A one-dimensional cluster ABC with contact forces

The real line holds one particle A of mass 1, one particle B of mass 1 and one particle C of mass 2. H = Σpᵢ²/2mᵢ + Σgᵢⱼδ(xᵢ − xⱼ) over three pairs (ħ = 1), where g(AB) = −3, g(AC) = 0 and g(BC) = −1. Is ABC stable, and where is the bottom E of its spectrum?

Decimal bounds, including those on the margin of stability, are rounded outwards (lower ones down, upper ones up). Percentages come from the printed bounds.

A pair of reduced mass μ has the cusp exp(−κ|x|), with κ = −μg: κ(AB) = 3 × 1/2 = 3/2, κ(AC) = 0 × 2/3 = 0 and κ(BC) = 1 × 2/3 = 2/3. So AB is bound at −½ × 3/2 × 3 = −9/4 and BC is bound at −½ × 2/3 × 1 = −1/3.

Hall–Post: the internal kinetic energy is the sum of the pairs' relative ones with weights (mᵢ + mⱼ)/4, and each weight divides that pair's energy. That gives E ≥ −(9/4)/(1/2) − (1/3)/(3/4) = −89/18 ≥ −4.9445.

Barta: E is at least the least Hψ/ψ of any positive ψ. The product ψ of the three cusps cancels every δ, and decays in each gap at the rate a = Σκ of the pairs spanning it. With vᵢ = −∂ᵢ ln ψ/mᵢ, the three orderings up to reflection have
ordering | a | v | Hψ/ψ = −Σ½mv² | probability
ABC | 3/2, 2/3 | −3/2, 5/6, 1/3 | −9/8 − 25/72 − 1/9 = −19/12 | 1/2
ACB | 3/2, 13/6 | −3/2, −1/3, 13/6 | −9/8 − 1/9 − 169/72 = −43/12 | 2/13
BAC | 13/6, 2/3 | −13/6, 3/2, 1/3 | −169/72 − 9/8 − 1/9 = −43/12 | 9/26
The least value, in ACB and BAC, proves E ≥ −43/12 ≥ −3.5834. The probabilities go as 1/Πa, and averaging gives E ≤ −31/12 ≤ −2.5833.

The v need not be a gradient. Squaring ∂ᵢ + mᵢvᵢ proves E ≥ −max Σ½mv² whenever the separation speeds of two neighbours, before and after their exchange, add up to at least −2g: 6 for AB, 0 for AC and 2 for BC. The optimum rounds to this, with v reversed and negated in mirror images.
ordering | v | Σ½mv²
ABC | −2.01, 0.85, 0.58 | 2.7177
ACB | −1.22, −0.35, 1.92 | 2.7099
BAC | −1.92, 1.22, 0.35 | 2.7099
In BAC, for instance, BA has 3.14 + 2.86 = 6 with ABC and AC has −0.87 + 0.87 = 0 with BCA. Hence E ≥ −2.7177.

For an upper bound, let the rate in a gap depend freely on the two groups that it separates: a = 1.7 for A–BC, 2 for B–AC and 0.86 for C–AB.
ordering | probability | v | Σ½mv² | contacts Σga
ABC | 0.4386 | −1.7, 0.84, 0.43 | 1.983 | −5.1 − 0.86 = −5.96
ACB | 0.1886 | −1.7, −0.15, 2 | 3.468 | −2
BAC | 0.3728 | −2, 1.14, 0.43 | 2.835 | −6
The unrounded entries give E ≤ −2.6477, and sums of 3, 8 and 24 such functions give −2.6588, −2.6676 and −2.6692 (0.42 s).

Against E ≤ −2.6692, relative gaps are 85% for Hall–Post, 34% for Barta and 1.6% for the unrounded v, whose bound is −2.7129 (5 ms). Uncertified, the optimum's multipliers (and the trial state) give probability 0.378 (0.419) to ABC, 0.395 (0.378) to BAC and 0.227 (0.203) to ACB, while ⟨δ⟩ is 1.52 (1.52) for AB, 0.55 (0.62) for AC and 0.87 (0.79) for BC.

Thresholds are −9/4 for C + AB, −1/3 for A + BC and 0 for B + AC. So ABC is stable, by at least 0.4192 and at most 0.4629, against C + AB.